Gap of a valence-bond solid of spin 3

An infinite chain repeats the sites A, B, of spins 3, 3. H = Σhᵢ has P(5) + 3P(6) on AB and P(3) + P(4) + P(5) + 3P(6) on BA, where P(J) projects two neighbours on total spin J. Bound the bulk gap Δ.

All bounds are rounded outwards (lower ones down, upper ones up). The percentage width comes from the printed bounds, as does the percentage after “at least”, which is rounded down.

The ground state Ω has n = 2, 4 spin-½ singlets on AB, BA, which caps J at 4, 2, and is unique by the AKLT argument. With x = Sᵢ·Sᵢ₊₁:
AB: J = 0, 1, 2, 3, 4, 5, 6 has x = −12, −11, −9, −6, −2, 3, 9, so h = −(x + 12)(x + 11)(x + 9)(x + 6)(x + 2)(4x − 45)/3742200
BA: J = 0, 1, 2, 3, 4, 5, 6 has x = −12, −11, −9, −6, −2, 3, 9, so h = −(x + 12)(x + 11)(x + 9)(2x³ − 23x² + 42x − 28)/138600

Upper bounds. The single mode ΣuᵢSᵢᶻΩ is orthogonal to Ω. Sᵢᶻ raises a bond's total spin J by at most 1, so the bond costs K|uᵢ − uᵢ₊₁|², with K the product of the top J's probability, the mean squared matrix element and the first penalty. Correlations are ⟨SᵢᶻSⱼᶻ⟩ = (Sᵢ+1)(Sⱼ+1)/3 times −n/(n+2) for each bond between.
bond | J: probability | squared element | K | −n/(n+2)
AB | 0: 3/35, 1: 8/35, 2: 72/245, 3: 9/35, 4: 33/245 | 4 → 5: 10/9 | 22/147 | −1/2
BA | 0: 5/21, 1: 10/21, 2: 2/7 | 2 → 3: 2 | 4/7 | −2/3
For uᵢ = (−1)ⁱ a cell has energy 424/147 and squared norm 112/3, so Δ ≤ 53/686. Optimizing a plane wave that alters Ω's matrix-product tensors on 1, 2 sites (22, 160 parameters, 0.1 s) gives Δ ≤ 0.0673, 0.0440 at a phase per cell of 0. On 1 site, waves with Sᶻ = 0, 1, 2 give 0.0673, 0.0673, 0.197.

On three sites the penalized spins of the two bonds overlap by 6j symbols. The lowest sectors of h₁ + h₂ with several states in which both bonds can be penalized:
sites | total spin | bond spins | overlaps | least nonzero level
ABA | 2 | 5 × 3,4,5 | [[√77/21,1/7,1/42]] | (E − 1)²(588E² − 1176E + 473) = 0, E = (42 − √345)/42
ABA | 3 | 5,6 × 3,4,5,6 | [[√77/14,17√11/154,3/28,√143/924], [√91/42,3√13/154,√143/924,1/924]] | 0.2365
ABA | 4 | 5,6 × 3,4,5,6 | [[√455/42,13√429/462,23/84,√55/132], [√1001/66,√195/66,√55/132,1/132]] | 0.05167
ABA | 5 | 5,6 × 3,4,5,6 | [[0,2√11/11,1/2,√110/66], [√2002/66,3√10/22,√110/66,1/33]] | (E − 1)(1452E⁴ − 13068E³ + 39625E² − 45359E + 14768) = 0, E = 0.5320
ABA | 6 | 5,6 × 3,4,5,6 | [[−√14/6,1/√22,2/3,2√33/33], [√462/33,3√6/11,2√33/33,1/11]] | 1
ABA | 7 | 5,6 × 4,5,6 | [[−2√11/11,1/2,√187/22], [2√17/11,√187/22,5/22]] | 121E³ − 1089E² + 3015E − 2455 = 0, E = 1.456
BAB has the same least levels as ABA.
Over all sectors, listed or not, the nonzero levels are at least 0.0516 on ABA and BAB. As H² ≥ Σ(hᵢ + hᵢ₊₁)² − Σhᵢ², and h² is at most its largest weight times h, H² ≥ γH holds with γ, set by AB, equal to 0.0516 + 0.0516 − 3, which is not positive.

Lower bounds. Let εₘ be the least nonzero level of m consecutive terms with open ends. Terms more than 1 apart commute, so their products are ≥ 0, and ‖h‖ ≤ 3. Squaring the block and adding its translates, as Knabe did, then gives Δ ≥ (mεₘ − 3)/(m − 1), which no length below makes positive. More flexibly, a semidefinite program makes Σᵢⱼhᵢhⱼ/(m − |i − j|) − γΣhᵢ/m + Y⊗1 − 1⊗Y ≥ 0 on the block, where Y acts on the excited states of m − 1 terms, within each total spin. Over all translates Y cancels and only distant products are missing, so H² ≥ γH and Δ ≥ γ.
m | largest matrix | εₘ ≥ | its total spin and sites | unknowns in Y | γ | seconds
2 | 7 | 0.0516 | 4, ABA | 6 | fails (≈ −1.0) | 0.06
3 | 33 | 0.0450 | 2, ABAB | 182 | fails (≈ −0.10) | 0.4
4 | 189 | 0.0475 | 4, ABABA | 5784 | 0.0265 | 55

What mattered at m = 4. Each version of that inequality is limited by a worst block state (uncertified), whose products at distance 0, 1, … add up to about the best γ, in units of its energy. With Y = 0 it has 17, 33, 33, 17% of its energy on successive terms (averaged over degenerate states), whereas Y forces equal shares, on average over where the block starts.
version | % of its energy in the leading parts of h | products by distance | γ
Y = 0 | AB(5): 42, BA(3): 36, BA(4): 16, AB(6): 4, the rest: 2 | 1.084, −1.492, 0.187, 0.005 | none
no products beyond distance 1 | AB(5): 38, BA(3): 34, BA(4): 19, AB(6): 7, the rest: 2 | 1.150, −1.513 | none
full | AB(5): 47, BA(3): 37, BA(4): 12, AB(6): 3, the rest: 1 | 1.0675, −1.2508, 0.2044, 0.0055 | 0.0265

So 0.0265 ≤ Δ ≤ 0.0440, a width of 40% of the upper bound. The bound from the best explicit u above is too high by at least 75%.